Frustrating spins 3/2 on a doubly bridged pair of triangles

All 6 sites have spin s = 3/2. H = Σ J Sᵢ·Sⱼ over 8 bonds:
J = 3 on 1–2, 1–3, 4–5, 4–6
J = 1 on 3–4
J = x on 2–3, 2–5, 5–6
As x rises from 0, bound the first point x* at which the ground state's total spin changes.

Bounds are rounded outwards (lower ones down, upper ones up), and the intercepts and slopes of the states' lines are rounded up. Percentages come from the printed bounds.

Write H = A + xB. For x ≤ 0, Lieb–Mattis applies to the sublattices {1,4} and {2,3,5,6}, of spins 2×3/2 = 3 and 4×3/2 = 6, so S = 3. Let E be the lowest energy with S = 3, and F that of the other 9 sectors. Certified diagonalization (<0.1 s) gives, at x = 0:
S | multiplets | energy ≥ | slope ⟨B⟩ ≤
0 | 34 | −34.321 | 2.055
1 | 90 | −35.067 | 2.571
2 | 120 | −36.213 | 3.877
3 | 120 | −37.494 | 6.169
4 | 96 | −30.332 | 6.330
5 | 64 | −21.629 | 6.394
6 | 35 | −11.241 | 6.510
The 3 sectors left out have energy ≥ 0.622.

Split B into solvable pieces, with S(…) summing spins:
  S₅·S(2,6) ≥ −(3/2)×(3 + 1) = −6
  S₂·S₃ ≥ −(3/2)×(3/2 + 1) = −3.75
So B ≥ −6 − 3.75 = −9.75. By Weyl, F ≥ −36.213 − 9.75x while E's state at x = 0 gives E ≤ −37.493 + 6.169x, so x* ≥ 1.28/15.919 ≥ 0.0804.

E and F are concave, so they lie above their chords and below their states' lines ⟨A⟩ + x⟨B⟩. The spin holds while one of E's lines is under F's chords, and has changed once one of F's lines is under E's chords. A coarse scan first finds the spin changed at x = 0.5, so start there.
x = 0.5: E ≥ −34.465 with line −37.423 + 5.918x, and F ≥ −34.559 (S = 2) with line −35.897 + 2.679x.
  −37.423 + 5.918x minus F's chord is −1.21 at 0 and 0.095 at 0.5, so x* ≥ 0.5×1.21/1.305 ≥ 0.4636.
  −35.897 + 2.679x minus E's chord is 1.597 at 0 and −0.0925 at 0.5, so x* ≤ 0.5×1.597/1.6895 ≤ 0.4727.
x = 0.47: E ≥ −34.6429 with line −37.4337 + 5.9383x, and F ≥ −34.6398 (S = 2) with line −35.9358 + 2.7577x.
  [0, 0.47] is safe: at worst, at 0.47, −34.642 < −34.640.
  −37.4337 + 5.9383x minus F's chord is −0.002899 at 0.47 and 0.09445 at 0.5, so x* ≥ 0.47 + 0.03×0.002899/0.097349 ≥ 0.4708.
  −35.9358 + 2.7577x minus E's chord is 0.003219 at 0.47 and −0.09195 at 0.5, so x* ≤ 0.47 + 0.03×0.003219/0.095169 ≤ 0.4711.

So 0.4708 ≤ x* ≤ 0.4711. The width is 0.064% of the lower end, and Weyl's bound reached 17% of that end. To first order in x, S = 2 would cross at (−36.213 + 37.494)/(6.169 − 3.877) ≈ 0.559. Classical spins start to cant near 0.429. Further diagonalization finds a ground state with S = 2 at x = 0.472 and 0.5; S = 1 at x = 1 and 1.5; S = 0 at x = 2 and 3; S = 1 at x = 5; S = 2 at x = 10.